Bounds on the lowest ²E and ⁴A₂ levels of three electrons on charges 3/2, 3/2, 3/2 and 1 (regular tetrahedron, R = 1.5 bohr)

Three electrons move in the continuum around fixed point charges: X(1), X(2), X(3) and X(4) form a regular tetrahedron of edge R, where R = 1.5. In atomic units Ĥ = h₁ + h₂ + h₃ + 1/r₁₂ + 1/r₁₃ + 1/r₂₃, with h = −∇²/2 − (3/2)/r_X(1) − (3/2)/r_X(2) − (3/2)/r_X(3) − 1/r_X(4). Energies omit the Coulomb energy among the centres, 3·(3/2)/1.5 + 3·(9/4)/1.5 = 7.5. The point group is C3v, with X(1) at (0.43, 0.75, −0.22), X(2) at (0.43, −0.75, −0.22), X(3) at (−0.87, 0, −0.22) and X(4) at (0, 0, 1.00). In each of the sectors ²E (transforming like x) and ⁴A₂ (transforming like y(3x² − y²)), the levels are E₀ ≤ E₁ ≤ …, with each multiplet counted once. Enclose E₀.

Bounds are rounded outwards (lower ones and ρ down, upper ones up). Percentage gaps come from the printed numbers.

The simplest bound unites the centres. With the hydrogen-like g_A = −∇²/2 − 5.5/r_A, h = (3/11)g_X(1) + (3/11)g_X(2) + (3/11)g_X(3) + (2/11)g_X(4), so dropping the repulsion and filling each g's shells gives at least −34.03125 for doublets (1s² 2s) and −22.6875 for quartets (1s 2s 2p). The states of h below −0.74 are counted by the eigenvalues above 1 of its Birman–Schwinger kernel. Expanding that in 1540 Sturmians, with a bound on the rest, shows that eigenvalue number 30 is at most 0.944, so there are only 29: 10×a₁ + 9×e + a₂. Gaussian orbitals |i⟩ approximate those, and 2×a₁ + 2×e more allow for correlation. Bounds on their residuals prove h ≥ Σ eᵢ|i⟩⟨i| − 0.74(1 − P), where P projects on all 35. These are the main ones used below, with their radius about the centre of charge, their mean inverse distance from each kind of centre (which shows where they sit) and their e:

orbital | √⟨r²⟩ | ⟨1/r_X(1)⟩ | ⟨1/r_X(4)⟩ | e
1a₁ | 1.01 | 1.07 | 0.86 | −4.375
1e | 1.33 | 1.02 | 0.65 | −3.095
2a₁ | 1.45 | 0.70 | 1.24 | −2.747
2e | 2.1 | 0.61 | 0.53 | −1.701
3e | 2.3 | 0.52 | 0.54 | −1.566

Without repulsion a configuration has its bare energy, the sum of its e. Bazley's projection restores part of the repulsion: by Cauchy–Schwarz, 1/r₁₂ is at least the operator that is (Q r₁₂ Q)⁻¹ on a set Q of orbital pairs and 0 elsewhere. One use of it is to split Ĥ into pairs, as half the sum of hᵢ + hⱼ + 2/rᵢⱼ. Each term is then above −6.282 (³E) as a triplet and −7.114 (¹A₁) as a singlet. That gives (3/4)(−6.282 − 7.114) ≥ −10.047 for doublets, which have on average 3/2 pairs of each kind, and (3/2)(−6.282) ≥ −9.423 for quartets, whose three pairs are all triplets. With the three projected repulsions kept together, a state with an electron outside P is only known to lie above the other two electrons' bound plus that electron's −0.74. That is a ceiling on the bounds, at −7.894 − 0.74 = −8.634 for doublets and −6.864 − 0.74 = −7.604 for quartets. With all pairs in Q, the sectors with the lowest bounds are:

sector | lowest configuration | bare | configurations | E₀ ≥
²E | (1a₁)² 1e | −4.375 − 4.375 − 3.095 = −11.845 | 4763 | −9.683
²A₁ | (1a₁)² 2a₁ | −4.375 − 4.375 − 2.747 = −11.497 | 2597 | −9.423
²A₂ | 1a₁ (1e)² | −4.375 − 3.095 − 3.095 = −10.565 | 2157 | ceiling
⁴A₂ | 1a₁ (1e)² | −4.375 − 3.095 − 3.095 = −10.565 | 1078 | −8.793
⁴E | 1a₁ 1e 2a₁ | −4.375 − 3.095 − 2.747 = −10.217 | 2178 | −8.481
⁴A₁ | 1a₁ 1e 2e | −4.375 − 3.095 − 1.701 = −9.171 | 1111 | −7.708

The next bare energies in ²E are 1a₁ (1e)² at −10.565, (1a₁)² 2e at −10.451 and (1a₁)² 3e at −10.316. The next bare energies in ⁴A₂ are 1a₁ 1e 2e at −9.171, 1a₁ 1e 3e at −9.036 and (1e)² 2a₁ at −8.937. With Q limited to pairs of the lowest orbitals (50 s in all), the ceiling and the first two levels' bounds are:

orbitals | ²E ceiling | E₀ ≥ | E₁ ≥ | ⁴A₂ ceiling | E₀ ≥ | E₁ ≥
3 | −8.699 | −9.814 | −9.661 | −7.863 | −8.893 | −8.608
4 | −8.690 | −9.805 | −9.652 | −7.646 | −8.893 | −8.608
5 | −8.671 | −9.780 | −9.633 | −7.635 | −8.876 | −8.597
8 | −8.669 | −9.762 | −9.496 | −7.629 | −8.859 | −8.456
13 | −8.663 | −9.739 | −8.884 | −7.621 | −8.836 | −7.842
18 | −8.657 | −9.730 | −8.859 | −7.618 | −8.828 | −7.820
29 | −8.654 | −9.721 | −8.731 | −7.615 | −8.821 | −7.691
32 | −8.637 | −9.694 | −8.709 | −7.606 | −8.801 | −7.678
35 | −8.634 | −9.683 | −8.703 | −7.604 | −8.793 | −7.674

For a normalized ψ of K symmetrized correlated Gaussians, λ = ⟨Ĥ⟩ is an upper bound and r = (Ĥ − λ)ψ is the residual. If λ < ρ ≤ E₁, then (Ĥ − E₀)(Ĥ − ρ) ≥ 0, which gives Temple's E₀ ≥ λ − ‖r‖²/(ρ − λ). Even with half its kinetic energy, h is certified to stay above −5.5. So with T the electrons' kinetic energy and any s > 0, Ĥ + c ≥ (T + s)/2 for c = 16.5 + s/2. Dividing the product by Ĥ + c discounts the residual's short wavelengths, and gives the weighted bound E₀ ≥ λ − μ(ρ + c)/(ρ − λ) for a certified μ ≥ 2⟨r|(T + s)⁻¹|r⟩. Both norms are rounded up far enough to cover the rounding of λ.

²E has ρ = −8.703, s = 2 and c = 17.5:

K | λ | ‖r‖² | μ | Temple's bound | weighted bound | seconds
2 | −9.449 | 5.01 | 0.240 | −16.17 | −12.280 | 0.3
4 | −9.502 | 3.54 | 0.138 | −13.94 | −11.022 | 0.6
8 | −9.556 | 2.37 | 0.0621 | −12.34 | −10.197 | 1.4
16 | −9.576 | 1.90 | 0.0292 | −11.76 | −9.871 | 3.7
32 | −9.5870 | 1.36 | 0.00969 | −11.13 | −9.6835 | 14
64 | −9.5901 | 0.591 | 0.00316 | −10.257 | −9.6215 | 59
128 | −9.59108 | 0.430 | 0.000983 | −10.076 | −9.60082 | 260

In the last row ρ − λ = 0.88808, so the weighted bound subtracts 0.000983·8.797/0.88808 ≤ 0.00974.

⁴A₂ has ρ = −7.674, s = 5 and c = 19:

K | λ | ‖r‖² | μ | Temple's bound | weighted bound | seconds
1 | −8.453 | 6.32 | 0.375 | −16.57 | −13.906 | 0.2
2 | −8.652 | 5.04 | 0.141 | −13.81 | −10.285 | 0.4
4 | −8.704 | 3.34 | 0.0608 | −11.95 | −9.373 | 1.1
8 | −8.731 | 2.04 | 0.0233 | −10.67 | −8.981 | 2.8
16 | −8.7422 | 1.36 | 0.00741 | −10.02 | −8.8208 | 6.1
32 | −8.7452 | 0.779 | 0.00222 | −9.473 | −8.7687 | 23
64 | −8.74617 | 0.396 | 0.000542 | −9.116 | −8.75190 | 78

In the last row ρ − λ = 1.07217, so the weighted bound subtracts 0.000542·11.326/1.07217 ≤ 0.00573.

Here are the lower bounds together. In brackets is each one's gap to the best upper bound, relative to the ionization energy (the ion's ground energy, from a separate trial function, less this level's upper bound: −7.848 + 9.591 = 1.743 for ²E) and the mean electron repulsion (1.726 for ⁴A₂).

method | ²E | ⁴A₂
united centres | −34.032 (1402%) | −22.688 (808%)
bare | −11.845 (129%) | −10.565 (105%)
pairs | −10.047 (26%) | −9.423 (39%)
Bazley, 35 orbitals | −9.683 (5.3%) | −8.793 (2.7%)
Temple | −10.076 (28%) | −9.116 (21%)
weighted | −9.60082 (0.56%) | −8.75190 (0.33%)
E₀ ∈ | [−9.60082, −9.59108] | [−8.75190, −8.74617]

⁴A₂ − ²E is in [0.83918, 0.85465], and the first row whose bound on ⁴A₂ proves that order is "pairs". Adding 7.5 for the centres puts ²E above −2.101, at least 1.274 above separated centres with one 1s electron on a charge 3/2, one 1s electron on another charge 3/2 and one 1s electron on another charge 3/2 (−9/8 − 9/8 − 9/8 = −3.375). Adding 7.5 for the centres puts ⁴A₂ above −1.252, at least 2.123 above separated centres with one 1s electron on a charge 3/2, one 1s electron on another charge 3/2 and one 1s electron on another charge 3/2. The lowest doublet is ²E, as the same methods give ²A₁ ≥ −9.423 and at least −8.634 in every other sector. The lowest quartet is ⁴A₂, as the same methods give ⁴E ≥ −8.481 and ⁴A₁ ≥ −7.708. The last trial functions have these means, which are not bounds (Σ runs over the electrons or their pairs, and equivalent centres are averaged):

state | kinetic energy | r₁₂ | Σ1/rᵢⱼ | Σ1/r_X(1) | Σ1/r_X(4)
²E | 3.992 | 1.77 | 2.064 | 2.964 | 2.307
⁴A₂ | 4.890 | 1.97 | 1.726 | 2.950 | 2.085